Bounds on ground-state correlations in the Emery model on the CuO₃ chain

Spin-½ holes move on an infinite one-dimensional lattice with sites A, B, C and D in each cell. A is copper, and the rest oxygen. Each cell's bonds, with the far end's cell offset in brackets, are of two types:
  α (Cu–O): A–B, B–A(1)
  β (Cu–O): A–C, A–D
Coordination numbers are 4 for A, 2 for B, and 1 for C and D.

  H = Σ_bonds [−t T_ij + V n_i n_j] + Σ_sites [U d_i + ε n_i],

with T_ij = Σ_σ (c†_iσ c_jσ + h.c.), n_i = n_i↑ + n_i↓ and d_i = n_i↑ n_i↓. Here t = 1 and V = 1; U = 6, ε = 0 on A; U = 4, ε = 2 on B, C and D. There are n = 1/4 holes per site, or 1 per cell, and e is the ground-state energy per site. What can be proved about ⟨d(C0)⟩ and ⟨n(B0)⟩ and about other local means, in any ground state averaged over the translations and point symmetries of H? Sites are named by position, so B1 is site B of cell 1.

Bounds and proved ranges are rounded outwards (lower ends down, upper ends up). Percentages and ratios come from the printed numbers.

Averaging also over spin rotations changes none of the means bounded here. The state's expectation values (moments) have the given density, and obey four more kinds of constraint. Minimizing and maximizing a mean over all symmetric moments that do so is a semidefinite program, whose dual certifies the range.

Positivity: ⟨O†O⟩ ≥ 0 for every O on one bond, and for all linear combinations of the following. Operators are taken from windows: those of radius 0 to 2, counted in bonds, around the sites A0 B0 hold 2, 6 and 10 sites. The largest supplies c_i; b_i. That of radius 1 supplies S_i; {n_i, n_i²}; c_i c_i; c†_i c_j; c_i c_j; ñ_i c_j; S_i c_j; c†_i c_j c_j; S_i S_j; S_i c_l. Here a pair i, j is a bond; l is two bonds from i; ñ_i = n_i − 1; b_iσ = (2n_i,−σ − 1)c_iσ; S is the spin. Adjoints and all spin components are included. Positivity is also imposed for all O on the sites A0 C0 D0, A0 B0 C0, A0 B0 A1 and B0 A1 B1. These involve 719 moments and give e ≥ −0.30234.

Energy: a ground state lies below every trial state. Uncorrelated sites, filled at random so as to minimize just the on-site terms, have energy 0. A Hartree–Fock state in a doubled cell (local spins up to 0.37, hardly any net spin) gives e ≤ −0.28954. Matrix-product states of bond dimension 16, 40 and 100 give e ≤ −0.29415, −0.29424 and −0.29425. So the moments' energy is held below −0.29425.

Stationarity: ⟨[H, O]⟩ = 0 for every number-conserving O. A search among O of low degree gave 25 independent equations with no new moments, raising the bound to −0.30226. Examples follow. We write X_ij = Σ_σ (c†_iσ c_jσ + h.c.) n_i,−σ.
O = Σ_σ c†_iσ c_jσ − h.c., with i = C0, j = A0, gives after merging equivalent terms
  −2⟨n(A0)⟩ + 2⟨n(C0)⟩ + 2⟨T(A0,C0)⟩ − 5⟨X(A0,C0)⟩ + 3⟨X(C0,A0)⟩ + 2⟨T(B0,C0)⟩ + ⟨T(C0,D0)⟩ − 2⟨n(B0) T(A0,C0)⟩ − ⟨n(C0) T(A0,D0)⟩ = 0.
From the best trial state's unrounded means these terms are about −1.463, 0.157, 0.954, −0.032, 0.002, 0.285, 0.157, −0.059 and −0.001, which cancel to three decimals. Without stationarity, the moments found at the lowest and highest ⟨d(C0)⟩ make it 0.02 and 0.08.
O = Σ_σ c†_iσ c_jσ − h.c., with i = B1, j = A1, gives after merging equivalent terms
  −2⟨n(A1)⟩ + 2⟨n(B1)⟩ + 2⟨T(A1,B1)⟩ − 5⟨X(A1,B1)⟩ + 3⟨X(B1,A1)⟩ + 2⟨T(B1,C1)⟩ − ⟨T(A1,A2)⟩ + ⟨T(B0,B1)⟩ − 2⟨n(C1) T(A1,B1)⟩ + ⟨n(A1) T(B1,A2)⟩ − ⟨n(B0) T(A1,B1)⟩ = 0.
From the best trial state's unrounded means these terms are about −1.4628, 0.2239, 0.8719, −0.1137, 0.0687, 0.2852, −0.2498, 0.1263, −0.0086, 0.2874 and −0.0285, which cancel to four decimals. Without stationarity, the moments found at the lowest and highest ⟨d(C0)⟩ make it 0.03 and 0.0007.

Stability: the state is a ground state of H − μN for some chemical potential μ, so ⟨O†[H − μN, O]⟩ ≥ 0. This is imposed for linear combinations of one-site operators from the window of radius 1. Since μ is unknown, they have to conserve N. For Hermitian O it is the sum rule ⟨[O, [H, O]]⟩ ≥ 0:
  O = d(C0) gives ⟨X(C0,A0)⟩ ≥ 0;
  O = n(C0) gives ⟨T(A0,C0)⟩ ≥ 0.

The table has the proved ranges as constraints are added, and then as some are weakened again.
constraints | ⟨d(C0)⟩ | ⟨n(B0)⟩ | seconds
single bonds and energy | 0.0000 to 0.0217 | 0.0197 to 0.5170 | 0.1
positivity and energy | 0.0000 to 0.0025 | 0.0727 to 0.1987 | 4
+ stationarity | 0.0000 to 0.0019 | 0.1046 to 0.1505 | 4
+ stability | 0.0000 to 0.0019 | 0.1046 to 0.1505 | 5
no energy ceiling | 0.0000 to 0.1907 | 0.0000 to 0.8447 | 3
no energy ceiling and no stability | 0.0000 to 0.2296 | 0.0000 to 0.9295 | 3
For ⟨n(B0)⟩, stationarity narrows the range by 64%. With no ceiling it is 18 times as wide, and there stability cuts 9.1% of the range.

With all constraints, the proved ranges are these, beside uncertified values.
mean | bonds apart | proved range | best trial state | mean field
⟨n(B0)⟩ | 0 | 0.1046 to 0.1505 | 0.1120 | 0.1019
⟨n(C0)⟩ | 0 | 0.0731 to 0.0818 | 0.0783 | 0.0790
⟨n(A0)⟩ | 0 | 0.698 to 0.739 | 0.731 | 0.740
⟨d(C0)⟩ | 0 | 0.0000 to 0.0019 | 0.00003 | 0.00002
⟨d(A0)⟩ | 0 | 0.0014 to 0.0114 | 0.0035 | 0.0029
⟨d(B0)⟩ | 0 | 0.0007 to 0.0062 | 0.0022 | 0.0026
⟨T(A0,C0)⟩ | 1 | 0.447 to 0.482 | 0.477 | 0.483
⟨T(A0,B0)⟩ | 1 | 0.416 to 0.528 | 0.436 | 0.408
⟨T(A0,A1)⟩ | 2 | 0.149 to 0.538 | 0.250 | 0.151
⟨S(A0)·S(B0)⟩ | 1 | −0.037 to −0.002 | −0.020 | −0.011
⟨S(A0)·S(C0)⟩ | 1 | −0.0061 to 0.0003 | −0.0011 | −0.0004
⟨S(B0)·S(B1)⟩ | 2 | −0.026 to 0.008 | −0.003 | −0.001
⟨S(C0)·S(D0)⟩ | 2 | −0.0059 to 0.0020 | −0.0001 | −0.00003
⟨n(A0) n(B0)⟩ | 1 | 0.035 to 0.054 | 0.039 | 0.038
⟨n(A0) n(C0)⟩ | 1 | 0.0003 to 0.0086 | 0.0016 | 0.0005
⟨n(C0) n(D0)⟩ | 2 | 0.0000 to 0.0090 | 0.0002 | 0.00004

The sign of the spin correlation is antiferromagnetic for ⟨S(A0)·S(B0)⟩, and left open for ⟨S(A0)·S(C0)⟩, ⟨S(B0)·S(B1)⟩ and ⟨S(C0)·S(D0)⟩. The ranges prove, for instance, ⟨n(B0)⟩ > ⟨n(C0)⟩, ⟨n(A0)⟩ > ⟨n(B0)⟩, ⟨n(A0)⟩ > ⟨n(C0)⟩ and ⟨n(A0) n(B0)⟩ > ⟨n(A0) n(C0)⟩. They exclude the mean-field value of ⟨n(B0)⟩, ⟨n(A0)⟩, ⟨T(A0,C0)⟩ and ⟨T(A0,B0)⟩. The energy itself is known to 2.7% of the 0.29425 gained over the uncorrelated sites: −0.30226 ≤ e ≤ −0.29425.